A sum of squares for a compass model in a field on an infinite chain with bonds up to third neighbours

Each site has a spin ½ with Pauli matrices X, Y, Z, and a string is a product of these. H is the sum of h over all shifts of the site numbers. Enclose the ground-state energy per site, e₀, for
  (a) h = X₁X₂ + 4Y₁Y₃ + Z₁Z₄ − Y₁
  (b) h = −X₁X₂ + Z₁Z₃ − Y₁Y₄ − 2Y₁
  (c) h = Z₁Z₂ − Y₁Y₃ + X₁X₄ − Y₁

Bounds are rounded outwards (lower ones down, upper ones up). Unless stated otherwise, percentages come from the rounded numbers as printed.

(a) Giving each term its own lowest eigenvalue, e₀ ≥ −7. The aim is to write the energy as a constant plus squares A†A, whose means cannot be negative. H is unchanged by shifts. Average the ground state over them, and write ≃ between operators that then have equal means. In A†A, two strings with real coefficients leave a cross term only if they commute, and a relative factor i reverses that. Take
  A₁ = 6 + Z₁Z₄ + 6Y₂Y₄ + Z₂Z₅ + X₄X₅ − Y₄ − iX₁Z₂Y₄
    A₁†A₁ = 77 + 12Z₁Z₄ + 72Y₂Y₄ + 12Z₂Z₅ + 12X₄X₅ − 12Y₄ + 2Z₁Z₂Z₄Z₅ − 12Y₂ + 12X₁X₂ − 2Z₂Y₄Z₅ + 2X₁Z₂Z₄X₅ ≃ 77 + 24Z₁Z₄ + 72Y₁Y₃ + 24X₁X₂ − 24Y₁ + 2Z₁Z₂Z₄Z₅ − 2Z₁Y₃Z₄ + 2X₁Z₂Z₄X₅
  A₂ = Z₁Z₄ − Z₂Z₅ − iX₁Y₃Z₄ + iZ₂Y₃X₅
    A₂†A₂ = 4 − 2Z₁Z₂Z₄Z₅ + 2Y₁Y₃ + 2Y₃Y₅ − 2X₁Z₂Z₄X₅ ≃ 4 − 2Z₁Z₂Z₄Z₅ + 4Y₁Y₃ − 2X₁Z₂Z₄X₅
Let W = A₁†A₁ + A₂†A₂, and compare it with the energy term by term:
operator | coefficient in W | in 24h
X₁X₂ | 24 | 24
Y₁Y₃ | 72 + 4 = 76 | 96
Z₁Z₄ | 24 | 24
Y₁ | −24 | −24
Z₁Z₂Z₄Z₅ | 2 − 2 = 0 | 0
Z₁Y₃Z₄ | −2 | 0
X₁Z₂Z₄X₅ | 2 − 2 = 0 | 0
1 | 77 + 4 = 81 | 0
So 24h ≃ W − 81 + 20Y₁Y₃ + 2Z₁Y₃Z₄. As ⟨W⟩ ≥ 0 and no string's mean exceeds 1 in size, e₀ ≥ (−81 − 20 − 2)/24 = −103/24 ≥ −4.2917.

For an upper bound, take the uniform mixture with Y₁Y₃ = Y₂Y₄ = −1, repeated every two sites. Only products of the fixed strings have nonzero means, so ⟨X₁X₂⟩ = ⟨Z₁Z₄⟩ = ⟨Y₁⟩ = ⟨X₂X₃⟩ = ⟨Z₂Z₅⟩ = ⟨Y₂⟩ = 0. The terms of h and of its shift by 1 give e₀ ≤ [4·(−1) + 4·(−1)]/2 = −4.

Hence −4.2917 ≤ e₀ ≤ −4, a gap of 7.3% of the trial energy's depth below the spectrum's mean (at 0). A ring of 12 sites gives −4.063 (uncertified). Of the unrounded lower bound's slack in that ring, in shares rounded to add up, the squares in turn hold 57%, 1%, and the leftover terms 42%.

(b) Term by term, e₀ ≥ −5. Average as before. Take
  A₁ = 4X₁X₂ − X₂X₃ − 4iZ₁X₂
    A₁†A₁ = 33 − 8X₁X₃ − 32Y₁
  A₂ = 10 − 3Y₁Y₄ + 3Z₂Z₄ − 2X₃X₄ − X₄X₅ − 7Y₄
    A₂² = 172 − 60Y₁Y₄ + 60Z₂Z₄ − 40X₃X₄ − 20X₄X₅ − 140Y₄ + 42Y₁ + 4X₃X₅ ≃ 172 − 60Y₁Y₄ + 60Z₁Z₃ − 60X₁X₂ − 98Y₁ + 4X₁X₃
Let W = A₁†A₁ + 2A₂²:
operator | in W | in 120h
X₁X₂ | 2·(−60) = −120 | −120
Z₁Z₃ | 2·60 = 120 | 120
Y₁Y₄ | 2·(−60) = −120 | −120
Y₁ | −32 + 2·(−98) = −228 | −240
X₁X₃ | −8 + 2·4 = 0 | 0
1 | 33 + 2·172 = 377 | 0
So 120h ≃ W − 377 − 12Y₁. Thus e₀ ≥ (−377 − 12)/120 = −389/120 ≥ −3.2417.

For an upper bound, take the state (unnormalized, with Z = 1 on ↑), repeated every two sites:
  −6i|↑↑⟩ + 7|↑↓⟩ + 7|↓↑⟩ + 6i|↓↓⟩ on sites 1 and 2, with ⟨X₁⟩ = ⟨Z₁⟩ = ⟨X₂⟩ = ⟨Z₂⟩ = 0, ⟨Y₁⟩ = ⟨Y₂⟩ = 84/85, ⟨X₁X₂⟩ = 13/85
A term's mean is the product of its parts' means in the blocks. The terms of h and of its shift by 1 give e₀ ≤ [−13/85 − (84/85)·(84/85) − 2·(84/85) − (84/85)·(84/85) − 2·(84/85)]/2 ≤ −3.0295.

Hence −3.2417 ≤ e₀ ≤ −3.0295, a gap of 7.0% of the trial energy's depth below the spectrum's mean (at 0). A ring of 12 sites gives −3.133. The squares hold 8%, 89%, and the leftover terms 3%.

(c) Term by term, e₀ ≥ −4. Average as before. Take
  A₁ = 2X₁X₄ − 2iZ₁X₄ + iZ₃X₄
    A₁†A₁ = 9 − 8Y₁ − 4Z₁Z₃
  A₂ = 8 + 3X₁X₄ − 3Y₂Y₄ + Z₃Z₄ + 2Z₄Z₅ − 4Y₄
    A₂² = 103 + 48X₁X₄ − 48Y₂Y₄ + 16Z₃Z₄ + 32Z₄Z₅ − 64Y₄ + 24Y₂ + 4Z₃Z₅ ≃ 103 + 48X₁X₄ − 48Y₁Y₃ + 48Z₁Z₂ − 40Y₁ + 4Z₁Z₃
Let W = A₁†A₁ + A₂²:
operator | in W | in 48h
Z₁Z₂ | 48 | 48
Y₁Y₃ | −48 | −48
X₁X₄ | 48 | 48
Y₁ | −8 − 40 = −48 | −48
Z₁Z₃ | −4 + 4 = 0 | 0
1 | 9 + 103 = 112 | 0
So 48h ≃ W − 112. As ⟨W⟩ ≥ 0, e₀ ≥ −7/3 ≥ −2.3334.

For an upper bound, start from the state with Y₁ = Y₂ = 1, repeated every two sites. With c = cos θ and s = sin θ, U = exp(iθG/2) has U†PU = cP + i·sPG if P anticommutes with G. Apply U, with all its repeats, in turn for
  G = X₂Z₃, c₁ = 40/41, s₁ = 9/41
  G = X₁Z₂, c₂ = 40/41, s₂ = 9/41
  G = X₁Z₄, c₃ = 40/41, s₃ = −9/41
Only products of the fixed strings have nonzero means in the starting state, so ⟨Z₁Z₂⟩ = −c₁s₂c₃ = −14400/68921, ⟨Y₁Y₃⟩ = ⟨Y₂Y₄⟩ = c₁²c₂²c₃² + c₁s₁s₂²c₃s₃ = 2430400/2825761, ⟨X₁X₄⟩ = c₁c₂s₃ = −14400/68921, ⟨Y₁⟩ = ⟨Y₂⟩ = c₁c₂c₃ = 64000/68921, ⟨Z₂Z₃⟩ = −s₁c₂c₃ = −14400/68921, ⟨X₂X₅⟩ = 0. The terms of h and of its shift by 1 give e₀ ≤ [−14400/68921 − 2430400/2825761 − 14400/68921 − 64000/68921 − 14400/68921 − 2430400/2825761 − 64000/68921]/2 ≤ −2.1020.

Hence −2.3334 ≤ e₀ ≤ −2.1020, a gap of 11% of the trial energy's depth below the spectrum's mean (at 0). A ring of 12 sites gives −2.170. The squares hold 17%, 83%.